Lower bounds from smaller clusters, for charges (+5, −1, −2, −2) of masses (10, 10, 1.5, 1)

Four point charges move in continuous three-dimensional space, with H = Σ pᵢ²/2mᵢ + Σᵢ<ⱼ qᵢqⱼ/rᵢⱼ and ħ = 1. Particles 1 to 4 have charges +5, −1, −2, −2 and masses 10, 10, 1.5, 1. E is the bottom of the spectrum, at zero total momentum. Labels such as 12 name groups of particles. Bound E by splitting H.

Bounds are rounded outwards (lower ones down, upper ones up). Gaps, and percentages of them, come from the printed numbers.

If H is split into pieces, E is at least the sum of their ground energies. An attraction −g/r with kinetic energy νk²/2, where the momentum k is conjugate to the separation, has the ground energy −g²/(2ν). An isolated pair has ν = 1/mᵢ + 1/mⱼ:
attracting pairs | g | ν | energy alone
12 | 5 | 0.2 | −62.5
13 | 10 | 23/30 | −65.22
14 | 10 | 1.1 | −45.45

Drop the repulsions (23, 24, 34) and divide each particle's kinetic energy equally among its attractions. Rounded down, the pairs get ν₁₂ = 2/15; ν₁₃ = 0.7; ν₁₄ = 31/30, so E ≥ −½[25/(2/15) + 100/0.7 + 100/(31/30)] ≥ −213.57. Better, particle 1 gives all to 12. Then ν₁₂ = 0.2; ν₁₃ = 2/3; ν₁₄ = 1, and E ≥ −½[25/0.2 + 100/(2/3) + 100/1] = −187.50.

At zero total momentum p₁ can be eliminated, and any combination Σcₙpₙ with cⱼ − cᵢ = 1 (and c₁ = 0) is conjugate to the separation of i and j. A semidefinite program picks
k₁₂ = p₂ + 0.248p₃ + 0.287p₄, ν₁₂ = 0.1949
k₁₃ = 0.067p₂ + p₃ + 0.067p₄, ν₁₃ = 0.752
k₁₄ = 0.038p₂ + 0.033p₃ + p₄, ν₁₄ = 1.079
To three decimals, Σνk² is 0.2p₂² + 0.765p₃² + 1.098p₄² + 0.2p₂·p₃ + 0.201p₂·p₄ + 0.2p₃·p₄, and twice the kinetic energy is 0.2p₂² + 0.767p₃² + 1.1p₄² + 0.2p₂·p₃ + 0.2p₂·p₄ + 0.2p₃·p₄. Unrounded, the latter minus the former is positive semidefinite. So E ≥ −½[25/0.1949 + 100/0.752 + 100/1.079] ≥ −176.97.

A triple can also keep part of a repulsion. Each takes a positive part of the kinetic form, which fixes its three ν (rounded here, with their shares of the isolated values; the rest of each is spent in triples that lack that pair). Its energy is at least inf (hφ)/φ for its Hamiltonian h and any φ > 0 (Barta). Here log φ is a polynomial of 255 terms in compactified distances, and Bernstein expansions verify the infimum. With optimized shares:
123: potential −3.6/r₁₂ − 4.5/r₁₃ + 2/r₂₃, with ν₁₂ = 0.1434 (72%), ν₁₃ = 0.3074 (40%), ν₂₃ = 0.3015 (39%). Its pair 12 alone would have −45.19, and the triple is above −58.718.
124: potential −1.4/r₁₂ − 3.4/r₁₄ + 2/r₂₄, with ν₁₂ = 0.05580 (28%), ν₁₄ = 0.32304 (29%), ν₂₄ = 0.28122 (26%). Its pair 14 alone would have −17.89, and the triple is above −21.514.
134: potential −5.5/r₁₃ − 6.6/r₁₄ + 4/r₃₄, with ν₁₃ = 0.4579 (60%), ν₁₄ = 0.7676 (70%), ν₃₄ = 1.0493 (63%). Its pair 13 alone would have −33.03, and the triple is above −40.574.
So E ≥ −58.718 − 21.514 − 40.574 ≥ −120.81.

From above, 200 correlated Gaussians give E ≤ −119.77, in ball arithmetic. Relative to that energy:
pieces | E ≥ | gap | seconds
pairs, equal shares | −213.57 | 78% | –
pairs, tuned shares | −187.50 | 57% | –
pairs, mixed momenta | −176.97 | 48% | 0.03
triples | −120.81 | 0.87% | 58
Thus −120.81 ≤ E ≤ −119.77, from the row for triples. Triples close 98% of the gap that pairs leave.

The rest is uncertified. The triples' own trial energies add up to −120.49, so up to about 31% of their gap comes from bounding them, and the rest from the splitting. With the repulsions dropped, the best triples would give about −176. In the Gaussian state the repulsion is 18.0 (23), 10.5 (24) and 16.7 (34), or 79% of the pairs' gap of 57.20. Each triple's mean in that state exceeds its bound. The last column is the loss, relative to |E|, of the best splitting without that triple and its copies.
triple | mean | excess, over all copies | loss without it
123 | −58.350 | 0.368 | 16%
124 | −21.178 | 0.336 | 10%
134 | −40.250 | 0.324 | 16%

The relaxations' optimal ⟨1/r⟩, beside the Gaussian state's:
pairs | coupling | pairs' optimum | triples' optimum | Gaussians
12 | −5 | 25.7 | 24 | 24.1
13 | −10 | 13.3 | 11 | 10.8
14 | −10 | 9.27 | 5.8 | 5.66
23 | +2 | dropped | 8.8 | 9.00
24 | +2 | dropped | 5.2 | 5.24
34 | +4 | dropped | 4.1 | 4.17